Ground-state bootstrap of a soft mode with two components

On the whole of ℝ², with ħ = 1, H = ½(p_x² + p_y²) + V and
  V = 0.5(x² + y²) + (x² + y²)² + 0.5x²y² − 3(x + y) − x².
Bound the ground energy E₀ on both sides.

Bounds, including derived ones, are rounded outwards (lower ones down, upper ones up). Widths and growth factors come from the printed numbers.

Expanded, V = x⁴ + 2.5x²y² + y⁴ − 0.5x² + 0.5y² − 3x − 3y. The partial derivatives of V are
  V_x = 4x³ + 5xy² − x − 3
  V_y = 5x²y + 4y³ + y − 3
Stationarity, ⟨[H, O]⟩ = 0, gives
  O = xp_x: ⟨p_x²⟩ = 4⟨x⁴⟩ + 5⟨x²y²⟩ − ⟨x²⟩ − 3⟨x⟩
  O = yp_y: ⟨p_y²⟩ = 5⟨x²y²⟩ + 4⟨y⁴⟩ + ⟨y²⟩ − 3⟨y⟩
  O = p_x: 4⟨x³⟩ + 5⟨xy²⟩ − ⟨x⟩ − 3 = 0
  O = p_y: 5⟨x²y⟩ + 4⟨y³⟩ + ⟨y⟩ − 3 = 0
So E₀ = ⟨ε⟩, with ε = 3x⁴ + 7.5x²y² + 3y⁴ − x² + y² − 4.5x − 4.5y.

Every state has ⟨O†O⟩ ≥ 0, and the ground state also has ⟨O†[H, O]⟩ ≥ 0, as O cannot lower its energy. For O = ∂_x + W, with a polynomial W, these are ⟨P⟩ ≥ 0 and ⟨N⟩ ≥ 0, where
  P = xV_x + W² − W_x, N = ½V_xx − 2WV_x + 0.5|∇W|², and likewise in the other variables.

From below:
  O = ∂_x − 1.6 + 1.3x − 0.4y + 0.9x² + 0.1xy + 0.9y²: P₁ = 4.81x⁴ + 0.18x³y + 6.63x²y² + 0.18xy³ + 0.81y⁴ + 2.34x³ − 0.46x²y + 2.26xy² − 0.72y³ − 2.19x² − 1.36xy − 2.72y² − 8.96x + 1.18y + 1.26
  O = ∂_y − 1.4 − 0.2x + 2y + 0.5x² + 0.2xy + 0.5y²: P₂ = 0.25x⁴ + 0.2x³y + 5.54x²y² + 0.2xy³ + 4.25y⁴ − 0.2x³ + 1.92x²y + 0.6xy² + 2y³ − 1.36x² − 1.36xy + 3.6y² + 0.36x − 9.6y − 0.04
  ε − 0.5P₁ − 0.5P₂ − 0.01V_x − 0.02V_y = 0.47x⁴ − 0.19x³y + 1.415x²y² − 0.19xy³ + 0.47y⁴ − 1.11x³ − 0.83x²y − 1.48xy² − 0.72y³ + 0.775x² + 1.36xy + 0.56y² − 0.19x − 0.31y − 0.52
This equals −0.605 + vᵀGv, where the positive pivots of G's Gaussian elimination show that it is a sum of squares:
  v = (y², xy, x², y, x, 1), G = [0.47, −0.095, 0.41, −0.36, −0.49, 0.028; −0.095, 0.595, −0.095, −0.25, −0.12, 0.19; 0.41, −0.095, 0.47, −0.295, −0.555, 0.01; −0.36, −0.25, −0.295, 0.504, 0.49, −0.155; −0.49, −0.12, −0.555, 0.49, 0.755, −0.095; 0.028, 0.19, 0.01, −0.155, −0.095, 0.085], pivots ≈ 0.47, 0.58, 0.11, 0.046, 0.0041, 0.0046
Hence E₀ ≥ −0.605.

From above:
  O = ∂_x + 3.2x + 0.1y: N₃ = −25.6x⁴ − 0.8x³y − 32x²y² − xy³ + 12.4x² + 0.2xy + 2.5y² + 19.2x + 0.6y + 4.625
  O = ∂_y + 0.1x + 3.1y: N₄ = −x³y − 31x²y² − 0.8xy³ − 24.8y⁴ + 2.5x² − 0.2xy − 0.2y² + 0.6x + 18.6y + 5.31
  −ε − 0.19N₃ − 0.17N₄ − 0.49V_x − 0.28V_y = 1.864x⁴ + 0.322x³y + 3.85x²y² + 0.326xy³ + 1.216y⁴ − 1.96x³ − 1.4x²y − 2.45xy² − 1.12y³ − 1.781x² − 0.004xy − 1.441y² + 1.24x + 0.944y + 0.52855
This equals −0.32 + vᵀGv:
  v = (y², xy, x², y, x, 1), G = [1.216, 0.163, 1.41, −0.56, −0.741, −0.957; 0.163, 1.03, 0.161, −0.484, −0.121, −0.291; 1.41, 0.161, 1.864, −0.579, −0.98, −1.18; −0.56, −0.484, −0.579, 0.473, 0.289, 0.472; −0.741, −0.121, −0.98, 0.289, 0.579, 0.62; −0.957, −0.291, −1.18, 0.472, 0.62, 0.84855], pivots ≈ 1.2, 1.0, 0.23, 0.034, 0.037, 0.027
Hence E₀ ≤ 0.32.

Give weight 1 to x and y and weight 2 to each momentum. Both conditions, for all O up to a total weight, and stationarity, for products of two such O, form a semidefinite program in the moments. Its least and greatest ⟨H⟩ bound E₀, and its duals are checked exactly. The width between the bounds is relative to the zero-point energy, E₀ − min V ≈ 2.81.

constraints | free moments | lower | upper | width | seconds
⟨V⟩ with position moments only | 14 | −3.2563 | none | — | 0.01
weight 2, without ⟨O†[H, O]⟩ ≥ 0 | 11 | −0.58 | none | — | 0.01
weight 2 (8 operators) | 17 | −0.58 | −0.01 | 0.20 | 0.02
weight 3 (16 operators) | 35 | −0.4466 | −0.4369 | 0.0035 | 0.07
weight 4 (30 operators) | 52 | −0.4439850 | −0.44387 | 4.1×10⁻⁵ | 0.3
weight 5 (50 operators) | 85 | −0.44397681 | −0.44397677 | 1.4×10⁻⁸ | 2

Trial states give E₀ ≤ −0.395 (Hartree product) and E₀ ≤ −0.44397679 (44 oscillator states a variable). The bootstrap's upper bound passes the first at weight 3.

With constraints left out at weight 3, each bound's distance from the opposite end of the best interval, [−0.44397681, −0.44397679], grows by the factor in brackets:

restriction | lower | upper
momenta appear in no product | −0.4521 (×3.1) | −0.11 (×47)
⟨O†[H, O]⟩ ≥ 0 only to weight 2, stationarity kept | −0.58 (×52) | −0.01 (×61)
⟨O†O⟩ only to weight 2 | −0.58 (×52) | −0.16 (×40)
no O of weight 3 acts on x | −0.511 (×26) | −0.17 (×39)
no O of weight 3 acts on y | −0.515 (×27) | −0.27 (×25)

The same constraints bound other means. The further columns are uncertified.

mean of | certified at weight 3 | a loose optimum at weight 2, without ⟨O†[H, O]⟩ ≥ 0 | Hartree product state
x | [0.6494, 0.6519] | 0.62 | 0.65
y | [0.4522, 0.4541] | 0.45 | 0.44
x² | [0.6166, 0.6202] | 0.60 | 0.61
y² | [0.3868, 0.3895] | 0.41 | 0.37
xy | [0.2662, 0.2687] | 0.24 | 0.28
x⁴ | [0.7313, 0.7363] | 0.73 | 0.70
p_x² | [1.364, 1.375] | 1.23 | 1.37

The covariance of x and y is in [−0.0299, −0.0249], so they are anticorrelated. The variance of x is at least 0.191, so the dipole sum rule makes its polarizability at least 4 × 0.191² ≥ 0.145. The harmonic approximation min V + ½Σω, with min V ≈ −3.2563 and ω ≈ 2.063, 3.654, gives −0.3978, which is provably too high.